Testing a bound from the variance for a hindered plane rotor

(a) A plane rotor has H = −d²/dθ² + V with V = −cos 2θ − (1/20) cos 4θ, on 2π-periodic functions and in units of its rotational constant. E₀ is its lowest energy. The ground state has no node, so work among states even in θ. With c = cos θ ∈ [−1, 1], V = −2c⁴/5 − 8c²/5 + 19/20. The state ψ = 1 − c²/2 has mean energy η and variance σ². Let C = η − σ²/4, which is Temple's formula with the free problem's first spacing among states even in c. Prove or refute the claim E₀ ≥ C.
(b) As in (a), with V = −cos 2θ − (1/10) cos 4θ (which becomes −4c⁴/5 − 6c²/5 + 9/10).

Bounds are rounded outwards (lower ones down, upper ones up), energy variances are rounded up, and in the proof C is rounded towards E₀. Gaps and percentages come from the rounded numbers as printed.

(a) For ψ = 1 − c²/2, (H − 1)ψ = c⁶/5 + 2c⁴/5 − 143c²/40 + 19/20. Averaging over the normalized measure, ⟨cⁿ⁺²⟩/⟨cⁿ⟩ = (n + 1)/(n + 2) and odd moments vanish, so ⟨c²⟩ = 1/2, ⟨c⁴⟩ = 3/8, ⟨c⁶⟩ = 5/16, ⟨c⁸⟩ = 35/128, ⟨c¹⁰⟩ = 63/256 and ⟨c¹²⟩ = 231/1024. Then
  ‖ψ‖² = ⟨c⁴/4 − c² + 1⟩ = 3/32 − 1/2 + 1 = 19/32
  (ψ, (H − 1)ψ) = ⟨−c⁸/10 + 35c⁴/16 − 81c²/20 + 19/20⟩ = −7/256 + 105/128 − 81/40 + 19/20 = −361/1280
  ‖(H − 1)ψ‖² = ⟨c¹²/25 + 4c¹⁰/25 − 127c⁸/100 − 62c⁶/25 + 4333c⁴/320 − 2717c²/400 + 361/400⟩ = 231/25600 + 63/1600 − 889/2560 − 31/40 + 12999/2560 − 2717/800 + 361/400 = 38659/25600
so η = 1 + (−361/1280)/(19/32) = 21/40 and σ² = (38659/25600)/(19/32) − (19/40)² < 2.32. Exactly, σ² = 70459/30400, so C = 21/40 − (70459/30400)/4 > −0.0545. Temple's inequality would need a proof that the rest of the spectrum among states even in c lies above 21/40 + 4 = 181/40.

Take ψ = 1 + c²/2, so that ψ′ = −c sin θ. Averaging over the normalized measure, ⟨cⁿ⁺²⟩/⟨cⁿ⟩ = (n + 1)/(n + 2) and odd moments vanish, so ⟨c²⟩ = 1/2, ⟨c⁴⟩ = 3/8, ⟨c⁶⟩ = 5/16 and ⟨c⁸⟩ = 35/128. Then
  norm = ⟨c⁴/4 + c² + 1⟩ = 3/32 + 1/2 + 1 = 51/32
  kinetic = ⟨−c⁴ + c²⟩ = −3/8 + 1/2 = 1/8
  potential = ⟨−c⁸/10 − 4c⁶/5 − 141c⁴/80 − 13c²/20 + 19/20⟩ = −7/256 − 1/4 − 423/640 − 13/40 + 19/20 = −401/1280
and E₀ ≤ (1/8 − 401/1280)/(51/32) = −241/2040 < −0.1181. That is less than C, so the claim is false.

A valid lower bound. For real W(θ), integrating ‖ψ′ + Wψ‖² by parts gives H = A†A + U, with A = d/dθ + W and U = V + W′ − W². As A†A ≥ 0, E₀ ≥ inf U, and a number lies under U if the difference can be written with no negative term. With W = (bc³ + ac) sin θ, U = b²c⁸ + (2ab − b²)c⁶ + (a² − 2ab + 4b − 2/5)c⁴ + (−a² + 2a − 3b − 8/5)c² + 19/20 − a, and inf U is largest near a = 1.05 and b = −0.127. For W = (26c/25 − 3c³/25) sin θ,
  W′ = −12c⁴/25 + 61c²/25 − 26/25 and W² = −9c⁸/625 + 33c⁶/125 − 832c⁴/625 + 676c²/625
  U = 9c⁸/625 − 33c⁶/125 + 282c⁴/625 − 151c²/625 − 9/100
  U + 33/250 = (c² − 5/12)²[(1 − c²)(297/1250 − 9c²/625) + 11/10000] + 2c²/1875 + 161/288000 ≥ 0
so E₀ ≥ −33/250 = −0.132.

So −0.1320 ≤ E₀ ≤ −0.1181, a gap of 1.5% of the zero-point energy (0.927). Numerically (uncertified) E₀ ≈ −0.12294. On the same scale the lower bound misses it by 0.98%, and the upper by 0.52%. C ≈ −0.05443 lies above the numerical E₀ by 7.4% of that scale. The next level among states even in c is near 4.08, against η ≈ 0.525.

(b) For ψ = 1 − c²/2, (H − 1)ψ = 2c⁶/5 − c⁴/5 − 63c²/20 + 9/10. Averaging over the normalized measure, ⟨cⁿ⁺²⟩/⟨cⁿ⟩ = (n + 1)/(n + 2) and odd moments vanish, so ⟨c²⟩ = 1/2, ⟨c⁴⟩ = 3/8, ⟨c⁶⟩ = 5/16, ⟨c⁸⟩ = 35/128, ⟨c¹⁰⟩ = 63/256 and ⟨c¹²⟩ = 231/1024. Then
  ‖ψ‖² = ⟨c⁴/4 − c² + 1⟩ = 3/32 − 1/2 + 1 = 19/32
  (ψ, (H − 1)ψ) = ⟨−c⁸/5 + c⁶/2 + 11c⁴/8 − 18c²/5 + 9/10⟩ = −7/128 + 5/32 + 33/64 − 9/5 + 9/10 = −181/640
  ‖(H − 1)ψ‖² = ⟨4c¹²/25 − 4c¹⁰/25 − 62c⁸/25 + 99c⁶/50 + 153c⁴/16 − 567c²/100 + 81/100⟩ = 231/6400 − 63/1600 − 217/320 + 99/160 + 459/128 − 567/200 + 81/100 = 9589/6400
so η = 1 + (−181/640)/(19/32) = 199/380 and σ² = (9589/6400)/(19/32) − (181/380)² < 2.3. Exactly, σ² = 331621/144400, so C = 199/380 − (331621/144400)/4 > −0.0505. Temple's inequality would need a proof that the rest of the spectrum among states even in c lies above 199/380 + 4 = 1719/380.

Take ψ = 1 + c²/2, so that ψ′ = −c sin θ. Averaging over the normalized measure, ⟨cⁿ⁺²⟩/⟨cⁿ⟩ = (n + 1)/(n + 2) and odd moments vanish, so ⟨c²⟩ = 1/2, ⟨c⁴⟩ = 3/8, ⟨c⁶⟩ = 5/16 and ⟨c⁸⟩ = 35/128. Then
  norm = ⟨c⁴/4 + c² + 1⟩ = 3/32 + 1/2 + 1 = 51/32
  kinetic = ⟨−c⁴ + c²⟩ = −3/8 + 1/2 = 1/8
  potential = ⟨−c⁸/5 − 11c⁶/10 − 71c⁴/40 − 3c²/10 + 9/10⟩ = −7/128 − 11/32 − 213/320 − 3/20 + 9/10 = −201/640
and E₀ ≤ (1/8 − 201/640)/(51/32) = −121/1020 < −0.1186. That is less than C, so the claim is false.

A valid lower bound. With W = ac sin θ, U = (a² − 4/5)c⁴ + (−a² + 2a − 6/5)c² + 9/10 − a, and inf U is largest near a = 0.971. For W = (24c/25) sin θ,
  W′ = 48c²/25 − 24/25 and W² = 576c²/625 − 576c⁴/625
  U = 76c⁴/625 − 126c²/625 − 3/50
  U + 13/90 = 76c⁴/625 − 126c²/625 + 19/225 = (76/625)(c² − 5/6)² + 2c²/1875 ≥ 0
so E₀ ≥ −13/90 > −0.1445.

So −0.1445 ≤ E₀ ≤ −0.1186, a gap of 2.7% of the zero-point energy (0.976). Numerically (uncertified) E₀ ≈ −0.12427. On the same scale the lower bound misses it by 2.1%, and the upper by 0.58%. C ≈ −0.05045 lies above the numerical E₀ by 7.6% of that scale. The next level among states even in c is near 4.05, against η ≈ 0.524.